Certifying the spin gap of a C₁₁H₁₁ cation with one hexagon in the extended Hubbard model

The neutral parent is C₁₁H₁₁, with the SMILES [CH2]C(=C)c1ccc([CH2])cc1[CH2]. Its 11 carbons, numbered in that order, have one π orbital each, and the 11 bonds are 1–2–3, 4–5–6–7–8, 9–10–11, 2–4, 4–10 and 7–9. The Hamiltonian is H = −t Σ hᵢⱼ + U Σ nᵢ↑nᵢ↓ + V Σ (nᵢ − 1)(nⱼ − 1), where hᵢⱼ = Σσ (c†ᵢσ cⱼσ + h.c.) hops along a bond. Here t = 1, U = 3 and V = 0.5 on the bonds, so energies are in units of t.

For 10 π electrons in this finite lattice model, E(S) is the lowest energy with total spin S. Which spin lies lowest, and by how much?

Bounds are rounded outwards (lower ones down, upper ones up). Gaps and ratios come from the rounded numbers.

The Hückel levels are ±2.303, ±1.732, ±1.303, ±1 and 0 (three times), so 10 free electrons leave an open shell, with two in the three orbitals at 0. That level is spanned by |1⟩ − |3⟩, |1⟩ − |4⟩ + |6⟩ − 2|8⟩ + |9⟩ and |1⟩ − |4⟩ + |6⟩ − |8⟩ + |11⟩. The table has the first four of the six possible spins.

S | multiplets | free electrons | E(S) ≤ (Lanczos vector)
0 | 60,984 | −12.68 | −8.6495
1 | 98,010 | −12.68 | −8.6267
2 | 45,375 | −11.68 | −8.0847
3 | 8,470 | −9.37 | −6.6233

The trial states suggest Δ = E(1) − E(0) ≈ 0.0228, but a positive lower bound on Δ needs a lower bound on E(1) above −8.6495. We minimize ⟨H⟩ over moments for which ⟨A†B⟩ is a positive semidefinite matrix, and verify the dual solution in interval arithmetic. The sector enters as ⟨A†Z⟩ = 0 for Z = Σnᵢ − 10 and the total Sᶻ − S and S⁺, which annihilate a multiplet's top state. Moments are averaged over the symmetry (1↔3). Rung 0 draws A and B from 1, cᵢσ, nᵢ, nᵢ↑nᵢ↓, cᵢ↑cᵢ↓ and the spins Sᵢ, and each later rung adds a family, all together with adjoints, spin-rotated images and i ↔ j.

rung | added | moments | seconds | E(0) ≥ | E(1) ≥ | Δ ≥ | Δ ≤
0 | – | 341 and 625 | 0.7 | −12.9671 | −12.9671 | −4.3176 | 4.3404
1 | nᵢ↓cᵢ↑ on the 11 atoms | 478 and 899 | 1.2 | −10.4841 | −10.2648 | −1.6153 | 1.8574
2 | c†ᵢσ cⱼσ′ and cᵢσ cⱼσ′ on the 11 bonds | 1036 and 2395 | 14 | −9.6397 | −9.4296 | −0.7801 | 1.0130
3 | Sᶻᵢcⱼ↑ + S⁻ᵢcⱼ↓ on the 11 bonds | 1489 and 3301 | 23 | −9.2317 | −9.1360 | −0.4865 | 0.6050

No rung proves Δ > 0: the last leaves 0.5093 between the bounds on E(1), which is 22 times the expected gap. The differences of each rung's two lower bounds, 0.2193, 0.2101 and 0.0957 from rung 1 on, are only estimates. At rung 1, a rotation-invariant mixture with only ⟨S²⟩ ≥ 2 has 478 moments and gives E(1) ≥ −10.4841, a loss of 0.2193. Keeping Sᶻ = 1 but dropping the condition on S⁺ gives −10.2648, with no loss at these digits.

Some uncertified moments at rung 3, beside the symmetry-averaged trial states', are:

moment | S = 0, optimum | S = 0, trial | S = 1, optimum | S = 1, trial
⟨Sᶻ₁⟩ | 0.000 | 0.000 | 0.240 | 0.286
⟨Sᶻ₂⟩ | 0.000 | 0.000 | −0.034 | −0.065
⟨Sᶻ₄⟩ | 0.000 | 0.000 | 0.031 | −0.004
⟨Sᶻ₅⟩ | 0.000 | 0.000 | 0.015 | −0.010
⟨Sᶻ₆⟩ | 0.000 | 0.000 | 0.027 | −0.017
⟨Sᶻ₇⟩ | 0.000 | 0.000 | −0.012 | −0.038
⟨Sᶻ₈⟩ | 0.000 | 0.000 | 0.207 | 0.181
⟨Sᶻ₉⟩ | 0.000 | 0.000 | 0.103 | 0.208
⟨h₁₂⟩ | 1.105 | 1.099 | 1.091 | 1.110
⟨h₂₄⟩ | 0.854 | 0.833 | 0.854 | 0.802
⟨h₄₅⟩ | 1.105 | 1.092 | 1.094 | 1.103
⟨h₄,₁₀⟩ | 0.879 | 0.848 | 0.881 | 0.852
⟨h₅₆⟩ | 1.257 | 1.341 | 1.248 | 1.329
⟨h₆₇⟩ | 0.946 | 0.884 | 0.954 | 0.877
⟨h₇₈⟩ | 1.136 | 1.162 | 1.101 | 1.187
⟨h₇₉⟩ | 1.016 | 1.011 | 1.017 | 0.989
electrons per orbital at −1.303 | 1.852 | 1.840 | 1.835 | 1.850
electrons per orbital at −1.000 | 1.816 | 1.826 | 1.746 | 1.831
electrons per orbital at 0.000 | 0.748 | 0.733 | 0.770 | 0.728
electrons per orbital at 1.000 | 0.101 | 0.096 | 0.099 | 0.101

For other values of V the first rungs give these lower bounds on Δ.

V | E(0) ≤ | E(1) ≤ | difference | rung 1 | rung 2
0 | −8.091 | −8.068 | 0.023 | −0.903 | −0.720
0.375 | −8.498 | −8.475 | 0.023 | −1.425 | −0.762
0.75 | −8.980 | −8.958 | 0.022 | −2.026 | −0.819
1.5 | −10.336 | −10.322 | 0.014 | −3.505 | −0.970
3 | −18.330 | −18.330 | 0.000 | −4.299 | −0.881